Bosons at fillings 1, 3 and 20 of the lowest Landau level, with Yukawa repulsion and a contact force

Spinless bosons on the infinite plane are confined to the lowest Landau level, with ν particles per flux quantum. Lengths are in magnetic lengths. The pair potential is v(r) = 2 exp(−0.15r)/r, with transform v̂(k) = 2 × 2π/√(k² + 0.0225). A contact force adds the pseudopotential V₀ = 1. We bound ε, the least interaction energy per particle less the uniform mean field, in this projected model.

Bounds are rounded outwards: lower ones and their terms down, and upper ones (the trial states' energies) up. Gaps and percentages come from the printed numbers.

The guiding centres Rⱼ have a structure factor s = ⟨|Σⱼ exp(ik·Rⱼ)|²⟩/N ≥ 0, averaged over angles and without the mean density's peak. Write x = k² and [f] = ∫s f exp(−x/2) dx. A particle has on average aₘ = 2ν − 2(−1)ᵐ + [Lₘ] ≥ 0 partners of relative angular momentum m, with Laguerre's Lₘ(x). The statistics make aₘ = 0 for odd m. With U = 1 + v̂/(4π), ε = ε₀ + [U]/2, where ε₀ = −½∫U exp(−x/2) dx = −2.117, rounded down. Since s ≥ 0, any W ≤ U has [W] ≤ [U]. A certificate is a W whose moment the constraints bound from below. Interval arithmetic proves each inequality for all x > 0.

ν = 1.
W = −0.248L₁ + 0.034L₃ = −0.214 + 0.146x + 0.102x²/2 − 0.034x³/6 ≤ U

x | 0.5 | 1 | 2 | 4 | 7.4 | 10 | 15
U | 2.383 | 1.989 | 1.703 | 1.499 | 1.367 | 1.316 | 1.258
W | −0.129 | −0.023 | 0.237 | 0.823 | 1.363 | 0.679 | −5.674

So [W] = 0.428 + 0.428ν, and ε ≥ −2.117 + 0.428 = −1.689.

ν = 3. Use the same certificate.

So [W] = 0.428 + 0.428ν, and ε ≥ −2.117 + 0.856 = −1.261.

ν = 20. Use the same certificate.

So [W] = 0.428 + 0.428ν, and ε ≥ −2.117 + 4.494 = 2.377.

From above, a condensate with one vortex in each cell of area 2π has ε = νΣU(G²) exp(−G²/2), over nonzero reciprocal vectors. The triangular lattice's first shells, of six each, have G² = 4π/√3 times 1, 3 and 4, where U = 1.371, 1.214 and 1.186. The table sums all shells, unrounded. Laughlin's 1/p state has aₘ = 0 for m < p, so its energy is at most the largest that the constraints then allow.

State | ν = 1 | ν = 3 | ν = 20
triangular vortex lattice | 0.22 | 0.66 | 4.38
square vortex lattice | 0.26 | 0.76 | 5.03
domains of Laughlin's 1/2 and a vortex lattice | 1.15 (lattice at ν = 5/4) | 2.30 (lattice at ν = 13/4) | –

Optimized lower bounds follow, first from the pair constraints up to a given m, and last with one group of them left out.

Constraints | ν = 1 | ν = 3 | ν = 20 | Time
s ≥ 0 alone | −2.12 | −2.12 | −2.12 | –
m ≤ 1 | −2.12 | −2.12 | −2.12 | 0.02 s
m ≤ 3 | −1.69 | −1.26 | 2.39 | 0.03 s
m ≤ 5 | −1.63 | −1.21 | 2.50 | 0.04 s
m ≤ 7 | −1.63 | −1.21 | 2.50 | 0.07 s
m ≤ 11 | −1.63 | −1.19 | 2.52 | 0.07 s
m ≤ 15 | −1.62 | −1.19 | 2.52 | 0.1 s
m ≤ 19 | −1.62 | −1.19 | 2.52 | 0.1 s
m ≤ 19 without the statistics' zeros | −2.12 | −2.12 | −2.12 | –
m ≤ 19 without aₘ ≥ 0 | −1.68 | −1.25 | 2.47 | –

With gaps relative to |ε₀|:
At ν = 1, −1.62 ≤ ε ≤ 0.22 (87%).
At ν = 3, −1.19 ≤ ε ≤ 0.66 (87%).
At ν = 20, 2.52 ≤ ε ≤ 4.38 (88%).

The first amplitudes at the relaxations' optima are uncertified, and 0 means under 0.0005.

m | 0 | 2 | 4 | 6
pseudopotential Vₘ | 2.51 | 0.428 | 0.264 | 0.191
ν = 1: aₘ with pair constraints | 0.72 | 7.38 | 0 | 4.36
in the best trial state | 2.32 | 6.13 | 0 | 8.57
ν = 3: aₘ with pair constraints | 5.35 | 19.71 | 0 | 20.59
in the best trial state | 6.96 | 18.39 | 0 | 25.71
ν = 20: aₘ with pair constraints | 44.77 | 123.97 | 0 | 165.88
in the best trial state | 46.38 | 122.63 | 0 | 171.42